The mean repulsion in the lowest ²S level of Si¹¹⁺, from bounds on energies

Si¹¹⁺ has three electrons around a clamped point nucleus of charge Z = 14. In the continuum, H = Σᵢ(pᵢ²/2 − 14/rᵢ) + Σᵢ<ⱼ 1/rᵢⱼ hartree. The sector ²S has spin 1/2, L = 0 and even parity, with multiplets at E₁ ≤ E₂ ≤ …. Enclose the mean of A = Σᵢ<ⱼ 1/rᵢⱼ in the exact state at E₁.

Bounds are rounded outwards (lower ones down, upper ones up), with the last percentage rounded down. Widths and that percentage come from the printed numbers.

Let E(s) be the lowest ²S level of H + sA. Using the exact state as a trial function for it gives E(s) ≤ E₁ + s⟨A⟩. So an upper bound on E₁ and a lower bound on E(s) confine ⟨A⟩, from below if s > 0 and from above if s < 0. With 300 Gaussians exp(−Σ aᵢⱼ rᵢ·rⱼ), projected on ²S, E₁ ≤ −206.590293. That state has ⟨A⟩ = 13.498, which isn't a bound. A separate calculation gives E₁ ≥ −206.591 and E₂ ≥ −195.740.

The free step is s = −1, where the sector begins with 1s²2s at −220.5. It gives ⟨A⟩ ≤ 13.910. For comparison, unscreened orbitals (1s²2s) have, in Slater integrals, F⁰(1s,1s) + 2F⁰(1s,2s) − G⁰(1s,2s) = (5/8 + 34/81 − 16/729)Z ≈ 1.0228Z = 14.319.

Smaller steps need Temple's inequality, and so a lower bound ρ on the second level of H + sA. For s > 0, A ≥ 0 lets ρ stay at −195.740. For s < 0, H + sA = (1 − |s|)H + |s|(H − A), so ρ = −195.740(1 − |s|) − 220.5|s| will do. We reoptimize the Gaussians for each s, and use the form of the inequality that weights the residual by inverse kinetic energy, in ball arithmetic. The sixth column is the width of E(s)'s enclosure divided by the size of s.
s | ρ | E(s) ≤ | E(s) ≥ | ⟨A⟩ | width per step | seconds
−0.3 | −203.168 | −210.676960 | −210.677392 | ≤ 13.624 | 0.0014 | 14
−0.1 | −198.216 | −207.944269 | −207.944600 | ≤ 13.5431 | 0.0033 | 14
−0.03 | −196.483 | −206.995619 | −206.995937 | ≤ 13.5215 | 0.011 | 14
−0.01 | −195.988 | −206.725319 | −206.725635 | ≤ 13.5342 | 0.032 | 13
0.01 | −195.740 | −206.455350 | −206.455665 | ≥ 13.4628 | 0.032 | 13
0.03 | −195.740 | −206.185711 | −206.186028 | ≥ 13.4755 | 0.011 | 13
0.1 | −195.740 | −205.244582 | −205.244889 | ≥ 13.4540 | 0.0031 | 15
0.3 | −195.740 | −202.578002 | −202.578469 | ≥ 13.372 | 0.0016 | 14

The best steps are 0.03 and −0.03, so 13.4755 ≤ ⟨A⟩ ≤ 13.5215, a width of 0.34% of 13.498. At s = 0 the same inequality gives E₁ ≥ −206.590604, a width of only 3.1×10⁻⁴. The upper bounds at s = 0 and ±0.3 bend as −0.41s², so a step costs about 0.41|s| + 3.1×10⁻⁴/|s|. That is least at |s| = 0.027, where the two sides add up to 0.045, against the actual 0.046.

With −206.590604 ≤ E₁ ≤ −206.590293, the virial theorem 2E₁ = ⟨A⟩ − 14⟨Σ1/rᵢ⟩ puts ⟨Σ1/rᵢ⟩ in [30.4754, 30.4788], against 31.50 without repulsion. By Jensen's inequality the mean distance between two electrons is at least 3/13.5215 ≥ 0.221, and the trial state's is 0.379. The unscreened 14.319 is at least 5.8% too high.